Proving the ground-state spin of a seven-site cluster with 13 bonds as the repulsion varies

The seven sites have one orbital each, and the 13 bonds are 1–2–3–4–5–6, 1–3, 1–5, 1–7, 2–5, 2–7, 3–6, 3–7 and 4–6. The Hamiltonian is H = −Σ tᵢⱼhᵢⱼ + U Σ nᵢ↑nᵢ↓, where hᵢⱼ = Σσ (c†ᵢσ cⱼσ + h.c.) hops along a bond. The hopping tᵢⱼ is −0.3 on 3–7, and −1 on the other bonds.

E(S) is the finite model's lowest energy with eight electrons and total spin S. Which spin is lowest at each point of 1.5 ≤ U ≤ 6?

Lower bounds are rounded down, intervals where the spin is proved are rounded inwards, and those that contain a crossing outwards. Percentages come from the printed intervals.

The one-electron levels are −2.485, −1 (twice), −0.709, 0.037, 1.531 and 3.627, so eight free electrons close a shell below a gap of 0.746. Values on a grid prove nothing in between, but each E is a minimum of functions linear in U, and so is concave. It therefore lies above the chord through any two lower bounds, between their points, and below the straight line ⟨H(U)⟩ of any one trial state, whose slope is that state's number of doubly occupied sites. The lower bounds below come from verified Cholesky factorizations (the numbers of multiplets are 490 for S = 0 and 588 for S = 1; 1.3 s in all), and the lines from the lowest state at each point, rounded upwards.

U | E(0) ≥ | line above E(0) | E(1) ≥ | line above E(1) | other spins ≥
1.5 | −6.9620 | −10.0853 + 2.0823U | −6.7255 | −9.4461 + 1.8139U | −4.7221
2.5 | −5.0376 | −9.4829 + 1.7782U | −4.9906 | −9.141 + 1.6602U | −3.2407
3 | −4.1777 | −9.1767 + 1.6664U | −4.1775 | −8.9573 + 1.5933U | −2.5326
3.2 | −3.8482 | −9.0613 + 1.6292U | −3.8614 | −8.8802 + 1.5685U | −2.2551
4 | −2.5955 | −8.6324 + 1.5093U | −2.6434 | −8.5602 + 1.4793U | −1.1753
5 | −1.1431 | −8.1507 + 1.4016U | −1.2112 | −8.1555 + 1.3889U | 0.1142
6 | 0.2172 | −7.7196 + 1.3229U | 0.1409 | −7.7678 + 1.3182U | 1.3491

The lines above E(1) from U = 5 and 6 meet at U ≈ 5.48373, at a height of −0.5391. The nearest rival chord, under E(0), is at −0.4851 there and clears both ends too, so S = 1 on that whole interval. Between U = 2.5 and 3, the chord under E(1) minus the line −9.4829 + 1.7782U above E(0) goes from 0.0468 to −0.0292, which gives S = 0 from 2.5 up to 2.807. Between U = 3.2 and 3, the chord under E(0) minus the line −8.8802 + 1.5685U above E(1) goes from 0.0128 to −0.0030, which gives S = 1 from 3.2 down to 3.038. The points were chosen one at a time, each near the middle of a long stretch that was still open. Using every interval's chords and the lines from its two ends, they decide this much:

point added | proved | share of the range left open
1.5 and 6 | S = 0 on (1.5, 1.92); S = 1 on (5.73, 6) | 85%
4 | S = 0 on (1.5, 2.02); S = 1 on (3.83, 4.65) and (5.15, 6) | 51%
3 | S = 0 on (1.5, 2.11); S = 1 on (3.54, 4.65) and (5.15, 6) | 43%
2.5 | S = 0 on (1.5, 3); S = 1 on (3.54, 4.65) and (5.15, 6) | 23%
3.2 | S = 0 on (1.5, 3); S = 1 on (3.01, 4.65) and (5.15, 6) | 11%
5 | S = 0 on (1.5, 3); S = 1 on (3.006, 6) | 0.13%

The singlet and the triplet cross somewhere in 3.000 ≤ U ≤ 3.006. At U = 3 their lines' slopes are 1.6664 and 1.5933, so raising U favours the triplet.